Delsarte–Yudin and Cohn–Woo three-point bounds for 12 particles on the sphere S⁷ with the Riesz repulsion 1/r⁴

N = 12 classical particles lie on the unit sphere in ℝ⁸, and r is the chord between two. The energy E sums 1/r⁴ over all 66 pairs, and E₀ is its minimum.

Bounds are rounded outwards (lower ones down, upper ones up). The percentages that pairs and triples leave or close come from the printed bounds, and shares of the slack are rounded so that they add up.

With t = x·y = 1 − r²/2, a pair has f(t) = 1/(2 − 2t)². The zonal polynomials of S⁷ are P₁ = t, P₂ = (8t² − 1)/7, P₃ = (10t³ − 3t)/7, P₄ = (40t⁴ − 20t² + 1)/21, … By the addition theorem, each structure factor S_k = 1 + (1/6) Σ_pairs P_k(t) is a sum of squares. For h = Σ c_k P_k,
E = 72 c₀ − 6 h(1) + Σ_pairs (f − h) + 6 Σ_(k≥1) c_k S_k,
so E₀ ≥ 72 c₀ − 6 h(1) if h ≤ f and c₁, c₂, … ≥ 0.

Where should h touch f? The uniform moments are ⟨t^j⟩ = 0, 1/8, 0, … If S₁ to S_m vanished, a particle's 11 partners would have Σ t^j = 12⟨t^j⟩ − 1 = −1, 1/2, −1, … up to j = m. Rule m, the Gauss or Radau quadrature for these sums, puts w partners at each root t of a polynomial. As f's derivatives are nonnegative, its Hermite interpolant there is an h ≤ f. Each has c_k ≥ 0, and proves E₀ ≥ 6 Σ w f. The last column is the rule's own 1 + Σ w P_(m+1)(t), which no real configuration can make negative. All entries are calculated from the unrounded t and w.
m | polynomial | t (w) | f(t) | lower bound | S_(m+1)
1 | 11t + 1 | −1/11 (11) | 0.2101 | 13.864 | −0.47
2 | (t + 1)(20t + 1) | −1 (0.47), −1/20 (10.53) | 0.06250, 0.2268 | 14.499 | 0.75
At m = 3, 6t² + 14t + 1 has a root outside (−1, 1). Rule 2 has S₄ = 2.0, S₅ = 0.40, S₆ = 1.3, S₇ = 0.60, S₈ = 1.6, and nothing negative up to k = 14, so by duality those degrees add nothing.

For an explicit h of degree 2, round the nodes to −1, −0.05, −0.05 (doubled where h is tangent). Calculated unrounded and shown to 5 decimals, f's divided differences are
order 0: 0.0625, 0.22676, 0.22676
order 1: 0.1729, 0.43192
order 2: 0.27265
h = 0.0625 + 0.1729(t + 1) + 0.27265(t + 1)(t + 0.05)
= 0.24903 + 0.45918t + 0.27265t²
= 0.28312 + 0.45918 P₁ + 0.23857 P₂.
Here f − h = (t + 1)(t + 0.05)² f⁽³⁾(ξ)/6 ≥ 0, h(1) = 0.98087 and E₀ ≥ 14.49.

Could real particles follow rule 2? Call its shells A, B. The polynomials ℓ_a = Σ ℓ_ak P_k that are 1 on shell a and 0 on the others are −0.0526 − 1.0526 P₁, 1.0526 + 1.0526 P₁. Sums of their products would be uniform averages, so a pair in shell c, at t, would carry 12 Σ ℓ_ak ℓ_bk P_k(t)/n_k − ℓ_a(1)δ_bc − ℓ_b(1)δ_ac triangles with the other sides a and b, where n_k = 1, 8 counts harmonics. The table uses the unrounded t and ℓ.
ab on c | Gram determinant | count
AA on A | −4 | 0.582
AB on A | −1.103 | −1.108
BB on A | −0.01 | 11.634
AA on B | −1.103 | −0.05
AB on B | −0.01 | 0.524
BB on B | 0.992 | 9.003
The count is negative for AB on A and AA on B. The count is positive, although a negative determinant forbids the triangle, for AA on A, BB on A and AB on B.

For three distinct particles x, y, z let u = x·y, v = x·z, p = y·z − uv and q = (1 − u²)(1 − v²). The zonal polynomials of the azimuths about x become Q₀ = 1, Q₁ = p, Q₂ = (7p² − q)/6, Q₃ = (3p³ − pq)/2, Q₄ = (33p⁴ − 18p²q + q²)/16, Q₅ = (143p⁵ − 110p³q + 15pq²)/48, … Averaged over triples, M_k[i, j] = 10⟨u^i v^j Q_k⟩ + ⟨u^(i+j) (1 − u²)^k⟩ is positive semidefinite, by the same addition theorem, and the Gram determinant requires q ≥ p². A semidefinite program adds this up to total degree D, and interval arithmetic verifies its bound.
D | moments | nearest shells t (w) with w > 0.06, uncertified | lower bound | seconds
4 | 10 | −1 (0.5), −0.23 (0.9), −0.03 (9.6) | 14.575 | 0.06
6 | 22 | −0.9 (0.6), −0.09 (5.1), 0.0002 (5.3) | 14.641 | 0.2
8 | 40 | −0.91 (0.4), −0.39 (0.8), −0.03 (9.7) | 14.7196 | 0.6
10 | 66 | −1 (0.4), −0.23 (2.6), 0 (8) | 14.7317 | 2.0
12 | 101 | −1 (0.4), −0.23 (2.6), 0 (8) | no gain | 2.1
14 | 146 | −1 (0.4), −0.23 (2.6), 0 (8) | no gain | 6.2

The best of 1000 numerical descents has, numerically, 2 kinds of site (6 + 6). Its pairs lie at t = −1 (×3), −1/5 (×15), 0 (×48), where f = 0.06250, 0.1736, 0.2500. Its verified energy gives 14.7317 ≤ E₀ ≤ 14.7917. Pairs alone leave 2.0% of the upper bound. Triples close 26.0% of that at D = 4, 48.5% at D = 6, 75.4% at D = 8, 79.5% at D = 10, 79.5% at D = 12 and 79.5% at D = 14, leaving 0.41%.

At D = 6 the gain over pairs (uncertified) falls to 19% without M₁ and 32% without M₂. It stays above 95% without any one of q ≥ p², M₀ and M₃. At D = 14, S₁ to S₄ are 0, 0.048, 0.81, 1.8 in the relaxed optimum (where 0 means under 10⁻⁴) and 0, 0.11, 0.69, 1.9 in the trial. On the trial, the certificate's slack comes from M₂ (over 99%) and smaller terms (under 1%). No pair's slack can exceed the gap, so interval bounds on it show that a ground state has every r ≥ 1.03.